Charge transfer with three strictly correlated electrons on 7 sites of a simple cubic lattice

A finite lattice model has three electrons, at most one per site. The sites are A (1,0,0), B (0,1,0), C (1,1,0), D (5,0,0), E (5,0,1), F (5,1,1), G (5,0,2). The Coulomb pair energy 60/r is rounded to w = 60, 42, 30, 15, 15, 14, 13, 13, 12, 12, 11 at squared distances r² = 1, 2, 4, 16, 17, 18, 20, 21, 26, 27, 30. For 0 ≤ x ≤ 0.9 the mean occupations are ρ = A 1 − x, B 0.55, C 0.65, D 0.25, E 0.25, F 0.1 + x, G 0.2. A plan is a mixture of configurations (lists of occupied sites) with these means, and V(x) is the least mean repulsion of any plan.

The pair energies are
   B  C  D  E  F  G
A 42 60 15 15 14 13
B    60 12 12 12 11
C       15 14 15 13
D          60 42 30
E             60 60
F                42

Lower bounds. For a potential u on the sites, let c be the least of repulsion minus summed u over the 35 configurations. Averaging over a plan gives V(x) ≥ c + Σ u_i ρ_i(x), a line of slope u_F − u_A. Each u below is optimal at the stated x, and a configuration that attains c is in brackets.
1. At x = 0, u = (79, 76, 97, 4, 3, 3, 0) has c = 162 − 252 = −90 (ABC) and Σuρ = 185.9 − 76x, so V ≥ 95.9 − 76x.
2. At x = 0.9, u = (4, 17, 23, 2, 19, 20, 0) has c = 68 − 41 = 27 (ABF) and Σuρ = 35.55 + 16x, so V ≥ 62.55 + 16x.
3. Lines 1 and 2 cross at x ≈ 0.36, where u = (32, 29, 50, 4, 3, 3, 0) has c = 69 − 65 = 4 (ABD) and Σuρ = 82.5 − 29x, so V ≥ 86.5 − 29x.
4. Lines 2 and 3 cross at x ≈ 0.53, where u = (19, 16, 37, 2, 14, 14, 0) has c = 68 − 49 = 19 (ABF) and Σuρ = 57.25 − 5x, so V ≥ 76.25 − 5x.
5. Lines 3 and 4 cross at x ≈ 0.43, where u = (32, 29, 50, 15, 14, 14, 0) has c = 69 − 76 = −7 (ABD) and Σuρ = 89.1 − 18x, so V ≥ 82.1 − 18x.
6. Lines 2 and 4 cross at x ≈ 0.65, where u = (4, 15, 21, 2, 19, 18, 0) has c = 69 − 38 = 31 (ABE) and Σuρ = 32.95 + 14x, so V ≥ 63.95 + 14x.
7. Lines 4 and 6 cross at x ≈ 0.65, where u = (18, 15, 35, 2, 15, 14, 0) has c = 69 − 48 = 21 (ABE) and Σuρ = 54.65 − 4x, so V ≥ 75.65 − 4x.

Upper bounds. At both ends, and wherever the highest line changes, a plan attains it:
x = 0: 0.25 ABD + 0.25 ACE + 0.2 ABC + 0.2 ACG + 0.1 ABF costs 0.25·69 + 0.25·89 + 0.2·162 + 0.2·86 + 0.1·68 = 95.9.
Lines 1 and 3, x = 9.4/47 = 0.2: 0.3 ABF + 0.2 ACD + 0.2 ACG + 0.2 BCE + 0.05 ABD + 0.05 ACE costs 0.3·68 + 0.2·90 + 0.2·86 + 0.2·86 + 0.05·69 + 0.05·89 = 80.7.
Lines 3 and 5, x = 4.4/11 = 0.4: 0.35 ABF + 0.2 BCE + 0.2 CDG + 0.15 ACF + 0.05 ACD + 0.05 ACE costs 0.35·68 + 0.2·86 + 0.2·58 + 0.15·89 + 0.05·90 + 0.05·89 = 74.9.
Lines 5 and 4, x = 5.85/13 = 0.45: 0.35 ABF + 0.2 BCE + 0.2 CDG + 0.15 ACF + 0.05 ACE + 0.05 CDF costs 0.35·68 + 0.2·86 + 0.2·58 + 0.15·89 + 0.05·89 + 0.05·72 = 74.
Lines 4 and 7, x = 0.6: 0.35 ABF + 0.2 BCE + 0.2 CDF + 0.15 CFG + 0.05 ACE + 0.05 CDG costs 0.35·68 + 0.2·86 + 0.2·72 + 0.15·70 + 0.05·89 + 0.05·58 = 73.25.
Lines 7 and 6, x = 11.7/18 = 0.65: 0.3 ABF + 0.25 CDF + 0.2 BCE + 0.2 CFG + 0.05 ABE costs 0.3·68 + 0.25·72 + 0.2·86 + 0.2·70 + 0.05·69 = 73.05.
Lines 6 and 2, x = 1.4/2 = 0.7: 0.3 ABF + 0.2 BCE + 0.2 CDF + 0.2 CFG + 0.05 BDF + 0.05 CEF costs 0.3·68 + 0.2·86 + 0.2·72 + 0.2·70 + 0.05·66 + 0.05·89 = 73.75.
x = 0.9: 0.25 BDF + 0.25 CEF + 0.2 BCF + 0.2 CFG + 0.1 ABF costs 0.25·66 + 0.25·89 + 0.2·87 + 0.2·70 + 0.1·68 = 76.95.
Mixing neighbouring plans attains it in between, so V is exact throughout. Its greatest sag below its end-to-end chord is 12.58, and relative to that the largest gap was 61% with 2 lines, 20% with 3, 2.4% with 4, 0.76% with 5 and 0.38% with 6.

At a kink two potentials are optimal, so their difference stops a combination of counts n from fluctuating:
x | slope | in every optimal plan
0.2 | −76 → −29 | n(ABC) = 2
0.4 | −29 → −18 | n(DEF) = 1
0.45 | −18 → −5 | n(EFG) = 1
0.6 | −5 → −4 | n(E) − n(AB) − 2n(C) = −2
0.65 | −4 → 14 | 2n(EF) − 7n(AC) = −5
0.7 | 14 → 16 | n(BCF) = 2
For any bias b between −76 and −29, V(x) − bx is least at x = 0.2.